Barta bounds for the odd (2,2) level of charges 4 and 1 in a plane at R = 6

An electron in ℝ² has H = −½Δ − 4/r_A − 1/r_B in atomic units, with A and B fixed 6 apart. With ξ = (r_A+r_B)/6 and η = (r_B−r_A)/6, the odd (2,2) state is y f(ξ)g(η), y being the coordinate across the axis, where f has 2 nodes and g has 2 nodes. We enclose its energy E without any integral.

Bounds are rounded outwards (lower ones down, upper ones up). Gaps come from the printed bounds.

For E = −(1/18)p², 2r_Ar_B(H−E) acts on fg as the sum of
X = −(ξ²−1)∂² − 3ξ∂ + p²(ξ²−1) − 30ξ and Y = −(1−η²)∂² + 3η∂ + p²(1−η²) − 18η.
X's third eigenvalue α and Y's third β grow with p and cancel at this level, so α + β ≥ 0 at some p proves E ≥ −(1/18)p². Barta's inequality, applied between the nodes, keeps them within the ranges of Xf/f and Yg/g for trial functions with the right numbers of nodes. These ratios have poles unless Xf and Yg vanish at the nodes.

From below, take p = 2.66, t = (ξ−1)/(ξ+1) in [0,1), and f = (ξ+1)^(4.14) e^(−2.66ξ)h(t). Then Xf/f has the term (5.32×5.64 − 30)ξ ≥ 0.0048, and the rest is −28.2348 − 19.2096t − [t(1−t)²h″ + (1.5 − 4.36t − 7.78t²)h′]/h. Put h = (t−0.138)(t−0.383)exp(∫v dt) with v ≈ 0.4289 − 0.0376t, which makes Xf vanish at 0.138 and 0.383. That makes the rest
−14.0922 − 0.8003t + 1.5209t² − 0.3544t³ + 0.0351t⁴ − 0.0014t⁵,
whose turning and end values are −14.0922 at t = 0, −14.2048 at 0.29 and −13.6924 at 1. Adding the ξ term's 0.0048, α ≥ −14.200.
Put g = (η−0.35)(η−0.85)exp(∫v dη) with v = ℓ + (η−0.35)(η−0.85)(−0.04), where ℓ ≈ 2.6009 − 0.0074η has the least degree that makes Yg vanish at 0.35 and 0.85. Then Yg/g = 7.0756 − 18η − 7.0756η² − (1−η²)(6.7434 + 0.1303η − 0.2055η² − 0.0032η³ + 0.0016η⁴) + 3η(2.5890 + 0.0406η − 0.04η²) − (−14.1632 − 10.5458η − 0.0664η² + 0.16η³), the last bracket coming from differentiating the factor (η−0.35)(η−0.85). That is
14.4954 + 0.1824η + 0.0615η² − 0.1465η³ − 0.2071η⁴ − 0.0032η⁵ + 0.0016η⁶,
whose turning and end values are 14.3187 at η = −1, 14.5711 at 0.53 and 14.3841 at 1. So β ≥ 14.318, α + β ≥ 0.118, and E ≥ −(1/18)(2.66)² ≥ −0.3931. Here and below, coefficients are shown rounded, but each step and value uses the exact ones.

From above, take p = 2.64, and f = (ξ+1)^(4.18) e^(−2.64ξ)h(t). Then Xf/f has the term (5.28×5.68 − 30)ξ ≤ −0.0096, and the rest is −28.3404 − 19.5624t − [t(1−t)²h″ + (1.5 − 4.2t − 7.86t²)h′]/h. Put h = (t−0.141)(t−0.387)exp(∫v dt) with v ≈ 0.4761 − 0.1616t, which makes Xf vanish at 0.141 and 0.387. That makes the rest
−14.5403 + 0.0004t + 0.3213t² − 1.0225t³ + 0.2060t⁴ − 0.0261t⁵,
whose turning and end values are −14.5403 at t = 0, −14.5351 at 0.22 and −15.0612 at 1. Adding the ξ term's −0.0096, α ≤ −14.544.
Put g = (η−0.35)(η−0.85)exp(∫v dη) with v = ℓ + (η−0.35)(η−0.85)(−0.02), where ℓ ≈ 2.6009 − 0.0074η has the least degree that makes Yg vanish at 0.35 and 0.85. Then Yg/g = 6.9696 − 18η − 6.9696η² − (1−η²)(6.7503 + 0.0462η − 0.1035η² − 0.0007η³ + 0.0004η⁴) + 3η(2.5949 + 0.0166η − 0.02η²) − (−14.2112 − 10.4658η − 0.0184η² + 0.08η³)
= 14.4305 + 0.2044η − 0.0476η² − 0.0931η³ − 0.1039η⁴ − 0.0007η⁵ + 0.0004η⁶,
whose turning and end values are 14.1689 at η = −1, 14.5035 at 0.55 and 14.3900 at 1. So β ≤ 14.504, α + β ≤ −0.04, and E ≤ −(1/18)(2.64)² ≤ −0.3872.

At p = 2.66, α's floor −14.200 becomes −16.39 with the node 0.138 at 0.128, −38.33 with the node 0.138 at 0.148, −40.32 with the node 0.383 at 0.373 and −16.03 with the node 0.383 at 0.393. At p = 2.66, β's floor 14.318 becomes 11.38 with the node 0.35 at 0.3, 7.57 with the node 0.35 at 0.4, −6.18 with the node 0.85 at 0.8, −1.30 with the node 0.85 at 0.9 and 14.01 without the coefficient −0.04. Without (ξ+1)^(4.14), Xf/f would fall like −22.02ξ and give no bound.

Tuning p, the nodes and the polynomials in the two exponents, of the listed degrees in t and η, gives these bounds on E. It starts from a fit to the finite-difference results below. The slack is how far the floors lie under α and β at the true p.
degrees | lower | upper | gap/(−E) | slack under α, β | time
2, 2 | −0.3907 | −0.3889 | 0.46% | 0.02, 0.09 | 0.1 s
2, 3 | −0.38974 | −0.38919 | 0.14% | 0.02, 0.02 | 0.1 s
3, 4 | −0.389376 | −0.389293 | 0.021% | 0.0002, 0.004 | 0.1 s
3, 5 | −0.389342 | −0.389313 | 0.0074% | 0.0002, 0.0008 | 0.1 s
4, 6 | −0.3893318 | −0.3893280 | 0.00098% | 5×10⁻⁵, 0.0002 | 0.1 s
5, 8 | −0.38932935 | −0.38932923 | 3.1×10⁻⁵% | <10⁻⁶, 3×10⁻⁶ | 0.2 s

Finite differences, uncertified, give E ≈ −0.389329 and α = −β ≈ −14.42, with f vanishing at t ≈ 0.140 and 0.386 and g vanishing at η ≈ 0.348 and 0.850.